Raising a lower bound with cutting planes, one fixed square at a time: 5 electrons in 5 orbitals of the propargyl radical with its C2–C1–H4 angle at 115°

The propargyl radical (C₃H₃, SMILES C#C[CH2], with its heavy atoms numbered from the left), with its C2–C1–H4 angle set to 115°. It lies in the xy plane. Bond lengths in Å: C1–C2 1.22. We keep 5 electrons in 5 localized ROHF/cc-pVDZ orbitals of the doublet, and freeze the other 16. Filled in the mean field: 1 = πz(C1–C2), 2 = sp(C1) − p(C2). Half filled: 3 = pz(C1) − pz(C3). Empty: 4 = π*(C1–C2), 5 = πz*(C1–C2).

Let a_p and b_p remove an up and a down electron from orbital p, and E_pq = a_p†a_q + b_p†b_q. Then H = Σ h_pq E_pq + ½ Σ (pq|rs) (E_pq E_rs − δ_qr E_ps) is defined by these rounded integrals, with h_pq = h_qp and (pq|rs) = (qp|rs) = (rs|pq). Any others are set to zero. That can drop small repulsion integrals, apart from their mean field, which we add to h. With that and the rounding, this H is only a model of the active space. Energies are in millihartree.
h11 = −1943, h22 = −1927, h33 = −1457, h44 = −1647, h55 = −1544, h13 = −117, h15 = 57, h24 = −37, h35 = −157
(11|11) = 444, (11|22) = 386, (11|33) = 329, (11|44) = 437, (11|55) = 449, (22|22) = 490, (22|33) = 268, (22|44) = 456, (22|55) = 427, (33|33) = 434, (33|44) = 313, (33|55) = 334, (44|44) = 531, (44|55) = 464, (55|55) = 488
(12|12) = 17, (13|13) = 72, (14|14) = 14, (15|15) = 105, (23|23) = 8, (24|24) = 120, (25|25) = 28, (34|34) = 3, (35|35) = 69, (45|45) = 19
(11|13) = 37, (11|15) = −54, (11|24) = 35, (11|35) = 23, (22|13) = 77, (22|15) = 20, (22|24) = −59, (22|35) = 72, (33|13) = −64, (33|15) = −4, (33|24) = 28, (33|35) = −63, (44|13) = 43, (44|15) = −53, (44|24) = 35, (44|35) = 33, (55|13) = 50, (55|15) = −29, (55|24) = 8, (55|35) = 42
(12|14) = 4, (12|23) = 9, (12|25) = 8, (12|34) = −3, (12|45) = −14, (13|15) = 23, (13|24) = −34, (13|35) = 63, (14|23) = −2, (14|25) = −11, (14|34) = 3, (14|45) = −6, (15|24) = −79, (15|35) = 34, (23|25) = 11, (23|34) = −2, (23|45) = −6, (24|35) = −44, (25|34) = −5, (25|45) = −3, (34|45) = 3

E₀ is the lowest energy of this finite-basis H for 5 electrons with total spin 1/2. ⟨H⟩ is linear in the moments γ_pq = ⟨E_pq⟩ and Γ(pq|rs) = ⟨E_pq E_rs⟩ − δ_qr γ_ps, the spin-free one- and two-electron reduced density matrices (RDMs). As H is real, we can take the state to be real, with γ_pq = γ_qp and Γ(pq|rs) = Γ(rs|pq) = Γ(qp|sr). Minimizing ⟨H⟩ over all values of the moments that meet a chosen set of necessary conditions is a semidefinite program, and gives a lower bound (the variational 2-RDM method, or bootstrap).

Our operators are the excitations E_pq, the triplet excitations M_pq = √6 b_p†a_q, the singlet pairs S_pq = b_q a_p + b_p a_q, the triplet pairs T_pq = √6 a_q a_p, the hole pairs S† and T†, and c_p = √2 a_p and c†. The square roots only clear fractions. Averaging a state over all directions of its spin leaves γ and Γ unchanged, so we always do so, for trial states too. Then γ and Γ determine the averages of our operators' products, through ⟨a_p†a_q⟩ = γ_pq/2, ⟨a_p†b_r†b_s a_q⟩ = [2Γ(pq|rs) + Γ(ps|rq)]/6 and ⟨a_p†a_r†a_s a_q⟩ = [Γ(pq|rs) − Γ(ps|rq)]/6, and the same with a and b exchanged.

The N-representability conditions that we impose are:
- Sum rules, two for the number of electrons and one for the total spin: Σ γ_pp = 5, Σ_r Γ(pq|rr) = 4γ_pq and Σ Γ(pq|qp) = −4.
- The square O†O has ⟨O†O⟩ ≥ 0 for every real combination O of the operators in a chosen basis, so that their moment matrix ⟨A†B⟩ is positive semidefinite. It has a block for each type of operator, and the constant 1 counts as type E. Complete blocks give the P (S, T), Q (S†, T†) and G (E, M) conditions.

For a cubic operator O, the three-body terms cancel in the anticommutator {O†, O} = O†O + OO†, which we take as its square. So ⟨{O†, O}⟩ ≥ 0 is one more condition on the same moments (Erdahl). Cubic operators in the basis get blocks of their own, with entries ⟨{A†, B}⟩. The blocks Ec and Ma hold the products E_pq c_r (spin 1/2) and M_pq a_r (spin 3/2), and if complete they give the T2 condition. Sc and Ta hold S_pq c_r (spin 1/2) and T_pq a_r (spin 3/2), and give T1. Not all are independent, as S_pq c_r + S_qr c_p + S_rp c_q = 0.

This H is small enough to diagonalize, so we do that first. To make a trial state, we take the main kets of the exact lowest state, and optimize and round their amplitudes. This trial state, which we don't normalize, gives an upper bound. In its kets, pq creates the singlet pair a_p†b_q† + a_q†b_p†, pp creates a_p†b_p†, and a lone p creates a_p†.
ψ = 500|11 22 3⟩ − 64|13 22 5⟩ − 60|11 44 3⟩ − 50|22 55 3⟩ + 31|15 24 3⟩ + 26|11 24 3⟩ + 25|11 22 5⟩ − 21|15 22 3⟩ + 20|11 24 5⟩ − 15|11 55 3⟩ − 15|24 33 1⟩ + 14|22 55 1⟩ + 12|22 33 1⟩ + 11|13 44 5⟩ + 11|14 25 3⟩ + 11|44 55 3⟩ + 10|11 23 4⟩ + 9|11 33 5⟩ + 9|22 33 5⟩ − 8|22 44 3⟩ − 7|11 44 5⟩ + 6|11 25 4⟩ − 4|33 44 5⟩ − 4|44 55 1⟩ − 3|13 24 5⟩
Its energy is U ≈ −5700.654, and its correlation energy, counted from its first ket, is 62. The orbitals hold 1.94, 1.95, 1.00, 0.05 and 0.06 electrons. By the gap we mean U minus the lower bound, and by a gain or loss a rise or fall of the lower bound. We also use E₀ to judge our progress and decide when to stop.

We start with every linear and quadratic operator in the basis. The bound is then −5710.98.

Instead of enlarging the basis, we now add cutting planes: single conditions ⟨{O†, O}⟩ ≥ 0, in which O has up to 5 terms with fixed coefficients. The most violated cut on a few operators is the lowest eigenvector of their moment matrix at the minimizer. We also try 1 − θ times that matrix plus θ times the trial state's, which favours an O that nearly annihilates ψ. The eigenvectors are scaled and rounded to integers.

If the square averages to −v at the minimizer and to s in ψ, then moving the minimizer a fraction v/(v + s) of the way to ψ satisfies the cut. So its gain has the ceiling gap × v/(v + s). At each step we search the cubic operators for small sets that give a violated cut, and shortlist up to ten by cheap estimates that use ψ. We make their cuts for θ = 0, 0.5, 0.8 and 0.95, and discard any that the minimizer satisfies. We try the rest by solving again, and keep the best. Those that we show or work through are picked afterwards: the winner, and a random sample that favours cuts from the same set. Choices are made before rounding, and ties or very near ties are broken arbitrarily. Gains, losses and computed bounds follow from the rounded gaps, so a very small gain or loss shows as zero. Moments, matrix entries, weights and other diagnostics are each rounded from unrounded values, so they can disagree in the last digits, or show as zero when small. Numbers are computed in floating point unless they are called proved. Proved bounds are rounded outwards, and the windows between them come from the printed numbers, as do percentages. By the minimizer we mean the optimal moments, taken near their analytic centre if they aren't unique.

The dual solution is a certificate: it writes ⟨H⟩ as the bound plus nonnegative terms, such as weighted squares. A term's slack is its value in ψ, so the slacks add up to the gap and show where the bound, or ψ, falls short. In a tight certificate, an operator's square can therefore have a large weight only if the operator nearly annihilates ψ. A certificate's split into squares isn't unique, so squares that we quote in different places can come from different splits.

Step 1. The gap is 10.33. We try 19 cuts, and show 4.
Terms with most slack, taking at most one from each block: the square of E15 − 0.8 E24 + 0.42 E35 − 0.44 + … with weight 159 has 2.0; the square of M15 + 0.48 M22 + 0.36 M44 − 0.35 M55 + … with weight 30 has 1.5.
The minimizer has Γ(34|43) = −0.054 (−0.021 in ψ; coefficient 3 in ⟨H⟩, counting every term with this moment) and Γ(23|32) = −0.995 (−0.973 in ψ; coefficient 8 in ⟨H⟩). For A = E32c4 and B = E34c2,
⟨{A†, A}⟩ = 2γ33 + Γ(22|44) + 2Γ(23|32) − Γ(33|44) = −0.03
⟨{A†, B}⟩ = −γ33 − Γ(23|32) + Γ(24|42) − Γ(34|43) = 0.06, ⟨{B†, B}⟩ = 2γ33 − Γ(22|33) + Γ(22|44) + 2Γ(34|43) = −0.02
In ψ, these entries are 0.019; 0.013, 0.03.
θ | O | ⟨{O†, O}⟩ | in ψ | ceiling | gain
0 | A − B | −0.17 | 0.023 | 9.1 | 1.19
0.95 | 2A − B | −0.38 | 0.054 | 9.0 | 0.88
0.5 | 7 M53a5 − 6 M11a3 − M13a5 + M51a3 | −8.0 | 1.8 | 8.4 | 1.97
0.95 | 9 S23c5 + 8 S34c1 + S12c3 − S35c4 | −8.8 | 2.4 | 8.1 | 1.89
We keep the square of 7 M53a5 − 6 M11a3 − M13a5 + M51a3.

Step 2. The gap is 8.36. We try 22 cuts, and show 6.
Slack in each block or other part of the certificate, leaving out any that rounds to zero: E 4.2, M 1.2, S 0.5, S† 1.1, T 0.4, T† 0.2, cuts 0.8.
The minimizer has Γ(11|11) = 1.878 (1.900 in ψ) and Γ(11|35) = 0.18 (0.11 in ψ; coefficient 46 in ⟨H⟩). For A = S11c5, B = S24c1 and C = S11c3,
⟨{A†, A}⟩ = 8 − 8γ11 − 4γ55 + 4Γ(11|11) + 4Γ(11|55) = 0.002
⟨{A†, B}⟩ = −2Γ(12|54) − 2Γ(14|52) = −0.041, ⟨{B†, B}⟩ = 4 − 2γ11 − 2γ22 − 2γ44 + Γ(11|22) + Γ(11|44) + 2Γ(22|44) + 2Γ(24|42) = 0.086
⟨{A†, C}⟩ = −4γ35 + 4Γ(11|35) = 0.333, ⟨{B†, C}⟩ = −2Γ(12|34) − 2Γ(14|32) = −0.01, ⟨{C†, C}⟩ = 8 − 8γ11 − 4γ33 + 4Γ(11|11) + 4Γ(11|33) = 3.81
In ψ, these entries are 0.0306; −0.020, 0.07; 0.20, −0.01, 3.82.
θ | O | ⟨{O†, O}⟩ | in ψ | ceiling | gain
0 | 9A + 3B − C | −3.4 | 2.3 | 5.0 | 0.18
0.5 | 12A + 4B − C | −6.4 | 2.7 | 5.9 | 0.21
0.8 | 14A + 5B − C | −8.6 | 3.3 | 6.0 | 0.20
0.95 | 15A + 5B − C | −10 | 3.6 | 6.1 | 0.20
0.5 | 11 S11c5 − 2 S22c5 − S11c3 | −5.3 | 2.6 | 5.6 | 0.19
0 | 8 S23c5 − 5 S13c4 + 5 S34c1 − 2 S35c4 + S12c3 | −4.0 | 2.4 | 5.2 | 0.47
We keep the square of 8 S23c5 − 5 S13c4 + 5 S34c1 − 2 S35c4 + S12c3. To see why S13c4 and S35c4 go together, note that (S13c4)†|13 22 5⟩ = 2 (S35c4)†|11 22 3⟩ and (S13c4)†|15 22 3⟩ = −(S35c4)†|11 22 3⟩. In ψ, |13 22 5⟩, |15 22 3⟩ and |11 22 3⟩ have amplitudes −64, −21 and 500, so they cancel in the adjoint of S13c4 + 0.21 S35c4. Its square averages to 0.059 in ψ, against 0.16 for S13c4 alone.

Step 3. The gap is 7.89. We try 12 cuts, and show 4.
The minimizer has γ44 = 0.063 (0.051 in ψ) and Γ(12|54) = 0.017 (0.008 in ψ; coefficient −28 in ⟨H⟩). For A = T13a5 and B = T23a4,
⟨{A†, A}⟩ = 6 − 3γ11 − 3γ33 − 3γ55 + Γ(11|33) + Γ(11|55) − Γ(13|31) − Γ(15|51) + Γ(33|55) − Γ(35|53) = −0.0023
⟨{A†, B}⟩ = Γ(12|54) − Γ(14|52) = 0.0142, ⟨{B†, B}⟩ = 6 − 3γ22 − 3γ33 − 3γ44 + Γ(22|33) + Γ(22|44) − Γ(23|32) − Γ(24|42) + Γ(33|44) − Γ(34|43) = −0.002
In ψ, these entries are 0.0068; 0.0056, 0.0063.
θ | O | ⟨{O†, O}⟩ | in ψ | ceiling | gain
0 | A − B | −0.033 | 0.0019 | 7.5 | 0.52
0.5 | 2 E14c2 − E12c4 | −0.13 | 0.060 | 5.4 | 0.25
0 | 10 S11c5 − 4 S12c4 − S11c3 | −3.5 | 2.3 | 4.8 | 0.18
0.8 | 2 S44c2 + S15c4 | −0.14 | 0.016 | 7.1 | 0.49
We keep the square of T13a5 − T23a4. Since T23a4 takes an electron from the nearly empty π*(C1–C2), and its adjoint puts an electron into the nearly full sp(C1) − p(C2), both nearly annihilate ψ, and its square averages to only 0.0063 there.

Step 4. The gap is 7.37. We try 22 cuts, and show 8.
The minimizer has γ44 = 0.063 (0.051 in ψ) and Γ(11|55) = 0.035 (0.052 in ψ). For A = T13a5 and B = T24a5,
⟨{A†, A}⟩ = 6 − 3γ11 − 3γ33 − 3γ55 + Γ(11|33) + Γ(11|55) − Γ(13|31) − Γ(15|51) + Γ(33|55) − Γ(35|53) = 0.001
⟨{A†, B}⟩ = Γ(12|34) − Γ(14|32) = 0.011, ⟨{B†, B}⟩ = 6 − 3γ22 − 3γ44 − 3γ55 + Γ(22|44) + Γ(22|55) − Γ(24|42) − Γ(25|52) + Γ(44|55) − Γ(45|54) = −0.008
In ψ, these entries are 0.0068; 0.0011, 0.002.
θ | O | ⟨{O†, O}⟩ | in ψ | ceiling | gain
0 | A − B | −0.029 | 0.0066 | 6.0 | 0.16
0.5 | 2B − A | −0.075 | 0.010 | 6.5 | 0.16
0.95 | 3B − A | −0.14 | 0.018 | 6.5 | 0.15
0 | 6 S13c5 − 6 S35c1 + S11c3 − S55c3 | −3.3 | 0.49 | 6.4 | 0.71
0.95 | 6 S44c2 + 3 S15c4 − S11c4 − S15c2 | −1.2 | 0.09 | 6.9 | 0.35
0.8 | 8 S33c2 + 3 S13c4 + 3 S35c2 + S13c2 | −3.6 | 0.53 | 6.4 | 0.11
0 | 2 S44c2 − S14c5 + S15c4 | −0.15 | 0.055 | 5.4 | 0.30
0.95 | 3 S44c2 + S15c4 | −0.20 | 0.030 | 6.4 | 0.22
We keep the square of 6 S13c5 − 6 S35c1 + S11c3 − S55c3. Note that S13c5|13 22 5⟩ = S11c3|11 22 3⟩ and S13c5|15 22 3⟩ = −0.5 S11c3|11 22 3⟩. In ψ, |13 22 5⟩, |15 22 3⟩ and |11 22 3⟩ have amplitudes −64, −21 and 500, so they cancel in S13c5 + 0.11 S11c3. Its square averages to 0.053 in ψ, against 0.11 for S13c5 alone.

Step 5. The gap is 6.66. We try 17 cuts, and show 5.
Terms with most slack: the square of E15 − 0.95 E24 + 0.51 E22 − 1.16 + … with weight 148 has 1.4; the square of S23c5 − 0.62 S13c4 + 0.62 S34c1 − 0.25 S35c4 + … with weight 21 has 0.8; the square of S12† + 0.85 S23† + 0.54 S25† + 0.53 S14† + … with weight 15 has 0.41.
The minimizer has Γ(34|43) = −0.048 (−0.021 in ψ; coefficient 3 in ⟨H⟩) and γ44 = 0.064 (0.051 in ψ). For A = S34c2, B = S23c4 and C = S24c5,
⟨{A†, A}⟩ = 4 − 2γ22 − 2γ33 − 2γ44 + Γ(22|33) + Γ(22|44) + 2Γ(33|44) + 2Γ(34|43) = −0.0085
⟨{A†, B}⟩ = −2 + γ22 + γ33 + γ44 − Γ(22|33) − Γ(23|32) + Γ(24|42) − Γ(33|44) − Γ(34|43) = 0.0332, ⟨{B†, B}⟩ = 4 − 2γ22 − 2γ33 − 2γ44 + 2Γ(22|33) + Γ(22|44) + 2Γ(23|32) + Γ(33|44) = 0.020
⟨{A†, C}⟩ = γ35 + Γ(23|52) − Γ(34|45) − Γ(35|44) = −0.021, ⟨{B†, C}⟩ = γ35 − Γ(22|35) − Γ(23|52) + Γ(34|45) = 0.024, ⟨{C†, C}⟩ = 4 − 2γ22 − 2γ44 − 2γ55 + 2Γ(22|44) + Γ(22|55) + 2Γ(24|42) + Γ(44|55) = 0.08
In ψ, these entries are 0.029; 0.0137, 0.018; −0.005, 0.006, 0.073.
θ | O | ⟨{O†, O}⟩ | in ψ | ceiling | gain
0 | 3A − 2B + C | −0.54 | 0.19 | 4.9 | 0.28
0.5 | 3B − 3A − C | −0.68 | 0.18 | 5.3 | 0.36
0.95 | 4B − 3A − C | −0.79 | 0.22 | 5.2 | 0.26
0.5 | 2 E32c4 − 2 E34c2 + E21c2 + E33c1 + E41c4 | −0.34 | 0.11 | 5.0 | 0.18
0 | 2 T13a5 − T12a4 − T24a5 | −0.14 | 0.018 | 5.9 | 0.41
We keep the square of 2 T13a5 − T12a4 − T24a5. Since T24a5 takes an electron from the nearly empty π*(C1–C2), and its adjoint puts an electron into the nearly full sp(C1) − p(C2), both nearly annihilate ψ, and its square averages to only 0.0020 there.

Step 6. The gap is 6.25. We try 21 cuts, and show 8.
Slack by part: E 3.3, M 0.6, S 0.3, S† 0.7, cuts 1.4.
The minimizer has Γ(34|43) = −0.049 (−0.021 in ψ; coefficient 3 in ⟨H⟩) and γ44 = 0.063 (0.051 in ψ). For A = S34c2, B = S14c2, C = S23c4 and D = S44c3,
⟨{A†, A}⟩ = 4 − 2γ22 − 2γ33 − 2γ44 + Γ(22|33) + Γ(22|44) + 2Γ(33|44) + 2Γ(34|43) = −0.009
⟨{A†, B}⟩ = −2γ13 + Γ(13|22) + 2Γ(13|44) + 2Γ(14|43) = 0.011, ⟨{B†, B}⟩ = 4 − 2γ11 − 2γ22 − 2γ44 + Γ(11|22) + 2Γ(11|44) + 2Γ(14|41) + Γ(22|44) = −0.004
⟨{A†, C}⟩ = −2 + γ22 + γ33 + γ44 − Γ(22|33) − Γ(23|32) + Γ(24|42) − Γ(33|44) − Γ(34|43) = 0.0294, ⟨{B†, C}⟩ = γ13 − Γ(12|23) − Γ(13|22) − Γ(13|44) − Γ(14|43) = −0.012, ⟨{C†, C}⟩ = 4 − 2γ22 − 2γ33 − 2γ44 + 2Γ(22|33) + Γ(22|44) + 2Γ(23|32) + Γ(33|44) = 0.028
⟨{A†, D}⟩ = 2γ24 + 2Γ(23|34) − 2Γ(24|44) = 0.22, ⟨{B†, D}⟩ = 2Γ(14|23) = −0.06, ⟨{C†, D}⟩ = 2γ24 − 2Γ(23|34) − 2Γ(24|33) − 2Γ(24|44) = 0.00, ⟨{D†, D}⟩ = 8 − 4γ33 − 8γ44 + 4Γ(33|44) + 4Γ(44|44) = 3.92
In ψ, these entries are 0.0288; −0.005, 0.01; 0.0137, −0.001, 0.018; 0.174, −0.06, 0.03, 3.93.
θ | O | ⟨{O†, O}⟩ | in ψ | ceiling | gain
0 | 11A − 6B − 6C − D | −8.1 | 3.0 | 4.6 | 0.16
0.5 | 13A − 8C − 7B − D | −12 | 3.5 | 4.8 | 0.19
0.8 | 15A − 12C − 7B − D | −17 | 4.1 | 5.0 | 0.25
0.95 | 21C − 21A − 4B + D | −19 | 6.4 | 4.7 | 0.09
0.5 | 6 E21c3 + 6 E25c1 + 5 E43c5 − 5 E45c3 + E41c3 | −2.3 | 2.8 | 2.82 | 0.12
0.5 | 15 S34c2 − 9 S23c4 + S22c3 | −10 | 3.6 | 4.6 | 0.16
0.5 | 2 S23c4 + S24c3 | −0.040 | 0.019 | 4.2 | 0.14
0.95 | 20 S23c4 − 19 S34c2 + S44c3 | −19 | 5.7 | 4.8 | 0.14
We keep the square of 15 S34c2 − 12 S23c4 − 7 S14c2 − S44c3.

Step 7. The gap is 6.00. We try 19 cuts, and show 7.
The minimizer has Γ(22|33) = 1.926 (1.943 in ψ) and Γ(13|22) = −0.13 (−0.08 in ψ; coefficient 154 in ⟨H⟩). For A = S33c2, B = S13c4 and C = S13c2,
⟨{A†, A}⟩ = 8 − 4γ22 − 8γ33 + 4Γ(22|33) + 4Γ(33|33) = −0.0039
⟨{A†, B}⟩ = 2Γ(13|42) = −0.0648, ⟨{B†, B}⟩ = 4 − 2γ11 − 2γ33 − 2γ44 + 2Γ(11|33) + Γ(11|44) + 2Γ(13|31) + Γ(33|44) = 0.17
⟨{A†, C}⟩ = −4γ13 + 2Γ(13|22) + 4Γ(13|33) = −0.187, ⟨{B†, C}⟩ = −2γ24 + Γ(11|24) + Γ(24|33) = 0.065, ⟨{C†, C}⟩ = 4 − 2γ11 − 2γ22 − 2γ33 + Γ(11|22) + 2Γ(11|33) + 2Γ(13|31) + Γ(22|33) = 1.97
In ψ, these entries are 0.0246; −0.045, 0.157; −0.087, 0.07, 1.97.
θ | O | ⟨{O†, O}⟩ | in ψ | ceiling | gain
0 | 9A + 3B + C | −3.3 | 1.8 | 3.9 | 0.11
0.5 | 12A + 3B + C | −5.8 | 2.0 | 4.5 | 0.12
0.8 | 16A + 5B + C | −10 | 2.9 | 4.7 | 0.12
0.95 | 19A + 5B + C | −14 | 3.6 | 4.8 | 0.12
0.8 | 10 S15c4 + 4 S55c2 − 3 S13c4 − 2 S11c4 − S35c4 | −2.9 | 0.44 | 5.2 | 0.45
0.5 | 4 S15c4 + 2 S55c2 − S11c4 − S14c5 + S35c2 | −0.56 | 0.20 | 4.4 | 0.30
0.5 | 7 S15c4 − 3 S13c4 + 3 S55c2 − S35c4 | −1.3 | 0.71 | 3.9 | 0.22
We keep the square of 10 S15c4 + 4 S55c2 − 3 S13c4 − 2 S11c4 − S35c4.

Step 8. The gap is 5.55. We try 17 cuts, and show 7.
The minimizer has γ35 = 0.084 (0.064 in ψ; coefficient −314 in ⟨H⟩) and γ44 = 0.065 (0.051 in ψ). For A = T13a5, B = T24a5 and C = T23a4,
⟨{A†, A}⟩ = 6 − 3γ11 − 3γ33 − 3γ55 + Γ(11|33) + Γ(11|55) − Γ(13|31) − Γ(15|51) + Γ(33|55) − Γ(35|53) = −0.004
⟨{A†, B}⟩ = Γ(12|34) − Γ(14|32) = −0.0114, ⟨{B†, B}⟩ = 6 − 3γ22 − 3γ44 − 3γ55 + Γ(22|44) + Γ(22|55) − Γ(24|42) − Γ(25|52) + Γ(44|55) − Γ(45|54) = 0.009
⟨{A†, C}⟩ = Γ(12|54) − Γ(14|52) = 0.0036, ⟨{B†, C}⟩ = 3γ35 − Γ(22|35) + Γ(23|52) + Γ(34|45) − Γ(35|44) = 0.0137, ⟨{C†, C}⟩ = 6 − 3γ22 − 3γ33 − 3γ44 + Γ(22|33) + Γ(22|44) − Γ(23|32) − Γ(24|42) + Γ(33|44) − Γ(34|43) = 0.011
In ψ, these entries are 0.0068; 0.0011, 0.00201; 0.00563, 0.00217, 0.0063.
θ | O | ⟨{O†, O}⟩ | in ψ | ceiling | gain
0 | 2A + 2B − C | −0.13 | 0.019 | 4.8 | 0.07
0.5 | A − C + B | −0.041 | 0.0017 | 5.3 | 0.08
0.95 | 3C − 3B − 2A | −0.26 | 0.009 | 5.4 | 0.05
0.5 | 6 M22a4 + M12a5 + M31a4 | −0.64 | 0.13 | 4.6 | 0.07
0.95 | 8 S33c4 − 3 S23c5 + S35c4 | −2.5 | 0.89 | 4.1 | 0.07
0.95 | 8 S33c4 + 3 S35c2 + S35c4 | −2.4 | 0.42 | 4.7 | 0.07
0.5 | T12a4 − T13a5 | −0.024 | 0.0043 | 4.7 | 0.05
We keep the square of T13a5 − T23a4 + T24a5.

Step 9. The gap is 5.47. We try 17 cuts, and show 7.
The minimizer has Γ(12|23) = 0.08 (0.04 in ψ; coefficient 18 in ⟨H⟩) and γ22 = 1.937 (1.948 in ψ). For A = M22a4, B = M12a5 and C = M31a4,
⟨{A†, A}⟩ = 3γ22 − 3Γ(22|22) − Γ(22|44) − 2Γ(24|42) = −0.00167
⟨{A†, B}⟩ = −2Γ(12|45) − Γ(15|42) = −0.0463, ⟨{B†, B}⟩ = 3γ11 − 2Γ(11|22) − 2Γ(11|55) − Γ(12|21) − Γ(15|51) + Γ(22|55) − Γ(25|52) = 0.233
⟨{A†, C}⟩ = −2Γ(12|23) − Γ(13|22) = −0.0295, ⟨{B†, C}⟩ = 0, ⟨{C†, C}⟩ = 3γ33 − 2Γ(11|33) + Γ(11|44) − Γ(13|31) − Γ(14|41) − 2Γ(33|44) − Γ(34|43) = 0.13
In ψ, these entries are 0.0084; −0.035, 0.206; −0.006, 0, 0.11.
θ | O | ⟨{O†, O}⟩ | in ψ | ceiling | gain
0 | 5A + B + C | −0.44 | 0.12 | 4.3 | 0.07
0.8 | 10A + 2B + C | −1.5 | 0.25 | 4.7 | 0.07
0.95 | 11A + 2B + C | −1.8 | 0.28 | 4.7 | 0.07
0.8 | 8 M11a3 − 7 M53a5 + 3 M21a2 + M13a5 − M51a3 | −0.95 | 2.1 | 1.70 | 0.02
0.5 | S23c4 + S25c4 | −0.037 | 0.015 | 3.9 | 0.04
0.8 | 2 S23c4 + 2 S25c4 − S34c2 | −0.24 | 0.036 | 4.8 | 0.10
0.95 | 8 S33c4 + 3 S35c2 + S35c4 | −2.2 | 0.42 | 4.6 | 0.06
We keep the square of 2 S23c4 + 2 S25c4 − S34c2.

Step 10. The gap is 5.37. We try 15 cuts, and show 8.
The minimizer has Γ(11|11) = 1.877 (1.900 in ψ) and Γ(11|55) = 0.042 (0.052 in ψ). For A = S11c5, B = S14c2 and C = S11c3,
⟨{A†, A}⟩ = 8 − 8γ11 − 4γ55 + 4Γ(11|11) + 4Γ(11|55) = 0.001
⟨{A†, B}⟩ = 2Γ(14|52) = 0.012, ⟨{B†, B}⟩ = 4 − 2γ11 − 2γ22 − 2γ44 + Γ(11|22) + 2Γ(11|44) + 2Γ(14|41) + Γ(22|44) = −0.002
⟨{A†, C}⟩ = −4γ35 + 4Γ(11|35) = 0.27, ⟨{B†, C}⟩ = 2Γ(14|32) = 0.00, ⟨{C†, C}⟩ = 8 − 8γ11 − 4γ33 + 4Γ(11|11) + 4Γ(11|33) = 3.81
In ψ, these entries are 0.0306; 0.0046, 0.0096; 0.198, 0.002, 3.82.
θ | O | ⟨{O†, O}⟩ | in ψ | ceiling | gain
0 | 11A − 6B − C | −3.7 | 2.9 | 3.0 | 0.11
0.5 | 13A − 11B − C | −6.7 | 3.7 | 3.5 | 0.17
0.8 | 20B − 13A + C | −10 | 5.4 | 3.5 | 0.17
0.95 | 30B − 13A + C | −14 | 9.0 | 3.3 | 0.09
0.5 | 5 M22a4 + M12a5 | −0.40 | 0.066 | 4.6 | 0.09
0.95 | 15 S11c5 − 2 S22c5 − S11c3 | −6.1 | 3.6 | 3.4 | 0.11
0.8 | 3 S14c2 − S11c5 | −0.091 | 0.089 | 2.71 | 0.04
0.95 | 3 S44c2 + S15c4 | −0.21 | 0.030 | 4.7 | 0.07
We keep the square of 13 S11c5 − 11 S14c2 − S11c3. Note that S11c5|11 22 5⟩ = S11c3|11 22 3⟩. These kets have amplitudes 25 and 500 in ψ, so they cancel in S11c5 − 0.05 S11c3. Its square averages to 0.020 in ψ, against 0.031 for S11c5 alone.

Step 11. The gap is 5.20. We try 19 cuts, and show 7.
The minimizer has Γ(13|22) = −0.13 (−0.08 in ψ; coefficient 154 in ⟨H⟩) and γ44 = 0.062 (0.051 in ψ). For A = S14c2, B = S34c2 and C = S44c1,
⟨{A†, A}⟩ = 4 − 2γ11 − 2γ22 − 2γ44 + Γ(11|22) + 2Γ(11|44) + 2Γ(14|41) + Γ(22|44) = −0.005
⟨{A†, B}⟩ = −2γ13 + Γ(13|22) + 2Γ(13|44) + 2Γ(14|43) = −0.0138, ⟨{B†, B}⟩ = 4 − 2γ22 − 2γ33 − 2γ44 + Γ(22|33) + Γ(22|44) + 2Γ(33|44) + 2Γ(34|43) = 0.0204
⟨{A†, C}⟩ = 2γ24 + 2Γ(12|41) − 2Γ(24|44) = 0.0229, ⟨{B†, C}⟩ = 2Γ(12|43) = 0.035, ⟨{C†, C}⟩ = 8 − 4γ11 − 8γ44 + 4Γ(11|44) + 4Γ(44|44) = 0.29
In ψ, these entries are 0.0096; −0.005, 0.029; 0.024, 0.025, 0.29.
θ | O | ⟨{O†, O}⟩ | in ψ | ceiling | gain
0 | 5A + 3B − C | −0.50 | 0.25 | 3.5 | 0.04
0.5 | 6A + 3B − C | −0.69 | 0.28 | 3.7 | 0.06
0.8 | 7A + 3B − C | −0.88 | 0.33 | 3.8 | 0.07
0.95 | 7A + 2B − C | −0.72 | 0.30 | 3.7 | 0.07
0.5 | 15 S33c5 − 11 S35c1 − 6 S11c5 − 2 S55c3 + S11c3 | −9.0 | 3.2 | 3.8 | 0.12
0 | 3 S14c2 − S12c4 + S34c2 | −0.17 | 0.045 | 4.1 | 0.08
0.8 | 8 S33c4 + 3 S35c2 + S35c4 | −2.2 | 0.42 | 4.4 | 0.05
We keep the square of 15 S33c5 − 11 S35c1 − 6 S11c5 − 2 S55c3 + S11c3.

Steps 12 to 17, showing only what we keep:
step | gap | θ | O | ⟨{O†, O}⟩ | in ψ | ceiling | gain
12 | 5.08 | 0 | 5 S15c2 + 2 S11c4 + 2 S33c2 + S13c4 + S55c2 | −0.45 | 0.31 | 3.0 | 0.10
13 | 4.98 | 0.5 | 13 S44c2 + 7 S33c4 − 3 S55c2 + S35c4 | −5.0 | 1.1 | 4.1 | 0.07
14 | 4.91 | 0.8 | 17 S35c1 − 12 S33c1 − 11 S13c5 + 3 S55c3 − 2 S11c3 | −7.0 | 2.7 | 3.5 | 0.05
15 | 4.86 | 0.5 | 8 S33c2 − 8 S33c4 + 6 S13c4 + S13c2 | −2.8 | 1.1 | 3.5 | 0.07
16 | 4.79 | 0.8 | 4 T13a5 − 3 T23a4 | −0.044 | 0.031 | 2.81 | 0.05
17 | 4.74 | 0.5 | 9 S15c4 + 4 S55c2 + 3 S33c4 + 3 S35c2 − 2 S11c4 | −1.2 | 0.60 | 3.2 | 0.25

With 17 cuts, the bound is −5705.14 and the gap is 4.49. We stop here to keep the program small. These are the cuts' weights in the final certificate, and what each is now worth:
step | gain when added | weight now | loss if removed now
1 | 1.97 | 0 | 0.00
2 | 0.47 | 0.13 | 0.17
3 | 0.52 | 0 | 0.00
4 | 0.71 | 0.37 | 0.59
5 | 0.41 | 4.2 | 0.21
6 | 0.25 | 0.019 | 0.17
7 | 0.45 | 0.023 | 0.00
8 | 0.08 | 6.5 | 0.16
9 | 0.10 | 1.7 | 0.31
10 | 0.17 | 0.046 | 0.11
11 | 0.12 | 0.013 | 0.03
12 | 0.10 | 0 | 0.00
13 | 0.07 | 0.040 | 0.18
14 | 0.05 | 0.022 | 0.11
15 | 0.07 | 0.063 | 0.11
16 | 0.05 | 2.2 | 0.08
17 | 0.25 | 0.42 | 0.25
Putting the cuts' terms into the basis instead (34 more operators), so that the solver can choose the coefficients, leaves a gap of 3.39.

For comparison, we can always take the most violated cut that we find, with θ = 0. To offset the factors √6, we divide the violations in blocks Ma and Ta by 1.5 before comparing them. That gives these cuts and gaps: S23c4 − S34c2 → 9.04; 6 S13c5 − 5 S35c1 + S11c3 − S55c3 → 8.34; 10 S11c5 − 2 S22c5 − S11c3 → 8.13; 2 S14c2 − S12c4 + S23c4 → 7.52; 2 S25c4 + S34c2 − S45c2 → 7.17; 5 E45c3 − 3 E21c3 + 3 E23c1 − 3 E43c5 + E43c1 → 6.75; 15 S55c1 + S22c1 − S55c3 → 6.53; 8 M53a5 − 6 M11a3 − M13a5 + M51a3 → 6.30; 6 S33c2 + 3 S35c2 + 2 S13c4 + S13c2 → 6.25; 2 S23c4 + 2 S25c4 − S34c2 → 6.10. After as many cuts, the search above had 5.20.

Completing every cubic block would leave a gap of 1.708.

The sum-of-squares certificate for the conditions that we chose, rounded to rational numbers and verified in exact arithmetic, proves E₀ ≥ −5705.15.

With the trial state, we have proved −5705.15 ≤ E₀ ≤ −5700.65, a window of 4.50, or 7.3% of ψ's correlation energy. Our earlier diagonalization gave E₀ ≈ −5700.86, so the lower bound is off by 4.29 and the upper by 0.21.